Random isotopes in a harmonic honeycomb lattice: the zero-point energy

Atoms of mass 1 on the infinite honeycomb lattice have one displacement x each. A site has 3 neighbours. A bond costs ½K(x_i − x_j)², with K = 1, and each site has a tether x². Independently, with probability 1/2, each atom has its mass multiplied by 3.
Bound the quantum ground-state energy per atom, e, with ħ = 1.

Bounds and ranges, including those in percent, are rounded outwards (lower ends down, upper ends up). Gaps and other percentages come from the printed bounds.

Let ξ = 1 or 1/3 be the factor on an atom's inverse mass, so that ξ_k = ⟨ξᵏ⟩ = 2/3, 5/9, 14/27, 41/81, 122/243. With D the force-constant matrix in mass-weighted coordinates, e = ½ tr √D per atom. This is 1.100048 to 1.100049 if every ξ = 1, and 0.635113 to 0.635114 if every ξ = 1/3. It is jointly concave in the ξ's and, as a trace norm, jointly convex in their square roots. By Jensen's inequality, the uniform crystal with ξ = 2/3 gives e ≤ 0.8982, and that with ξ = 0.622 ≤ ⟨√ξ⟩² gives e ≥ 0.8675. The latter is also the energy of two pure domains, up to rounding.

At most μ₀ = 1 mode per atom can have ω > 0. The moments μ_k = tr Dᵏ per atom are sums over closed walks on the atoms. Staying has the weight 5/m, and stepping along a bond −K/m. Using one atom j times brings a factor ξ_j:
μ₁ = 5ξ₁ = 10/3
μ₂ = 25ξ₂ + 3ξ₁² = 137/9
μ₃ = 125ξ₃ + 45ξ₁ξ₂ = 2200/27
μ₄ = 625ξ₄ + 300ξ₁ξ₃ + 153ξ₂² + 12ξ₁²ξ₂ = 38090/81
μ₅ = 3125ξ₅ + 1875ξ₁ξ₄ + 1950ξ₂ξ₃ + 150ξ₁²ξ₃ + 150ξ₁ξ₂² = 687400/243

Now 2e sums ω over the modes, and μ_k sums ω²ᵏ. By Hölder's inequality, e ≤ ½√(μ₀μ₁) ≤ 0.9129 and e ≥ ½√(μ₁³/μ₂) ≥ 0.7799. Polynomials that are nonnegative for ω ≥ 0 and have no odd power beyond ω, summed over the modes, do better:
(ω − 1.5)²(ω − 2.5)²(ω² + 8ω + 19.75) = ω⁶ − 20.75ω⁴ + 238.1875ω² − 480ω + 277.734375 ≥ 0, so 960e ≤ 277.734375μ₀ + 238.1875μ₁ − 20.75μ₂ + μ₃, or e ≤ 0.8723.
ω(ω − 1.5)²(ω − 2.5)²(316ω³ + 2528ω² + 7201ω + 7680) = 316ω⁸ − 5597ω⁶ + 36387.25ω⁴ − 129135.9375ω² + 108000ω ≥ 0, so 216000e ≥ 129135.9375μ₁ − 36387.25μ₂ + 5597μ₃ − 316μ₄, or e ≥ 0.8519.

Such polynomials with n double roots need the moments up to μ_2n, and the best roots are Gauss nodes. The moments are exact, from an expansion in the fluctuations of ξ with the listed number of terms.
n | μ_2n/μ_(2n−1) | terms | e ≥ | e ≤ | gap/upper bound | seconds from n − 1 to n
2 | 5.77 | 134 | 0.8522 | 0.8709 | 2.1% | 0.002
3 | 6.18 | 622 | 0.8652 | 0.8685 | 0.38% | 0.004
4 | 6.41 | 2650 | 0.86739 | 0.86818 | 0.091% | 0.007
5 | 6.58 | 10754 | 0.867940 | 0.868119 | 0.021% | 0.02
6 | 6.70 | 42708 | 0.868070 | 0.868110 | 0.0046% | 0.1
8 | 6.86 | 634486 | 0.868104 | 0.868107 | 0.00035% | 2
In all, 0.868104 ≤ e ≤ 0.868107.

The random mixture lies 0.060% to 0.061% above two pure domains, so zero-point motion strictly favours demixing. At other probabilities, with n = 8:
probability | μ₁ | μ₂ | e ≥ | e ≤ | excess over domains
0.1 | 14/3 | 5713/225 | 1.053744 | 1.053746 | 0.017% to 0.019%
0.25 | 25/6 | 775/36 | 0.984209 | 0.984211 | 0.040% to 0.041%
0.75 | 2.5 | 109/12 | 0.751736 | 0.751740 | 0.051% to 0.053%
0.9 | 2 | 5.48 | 0.681793 | 0.681795 | 0.027% to 0.028%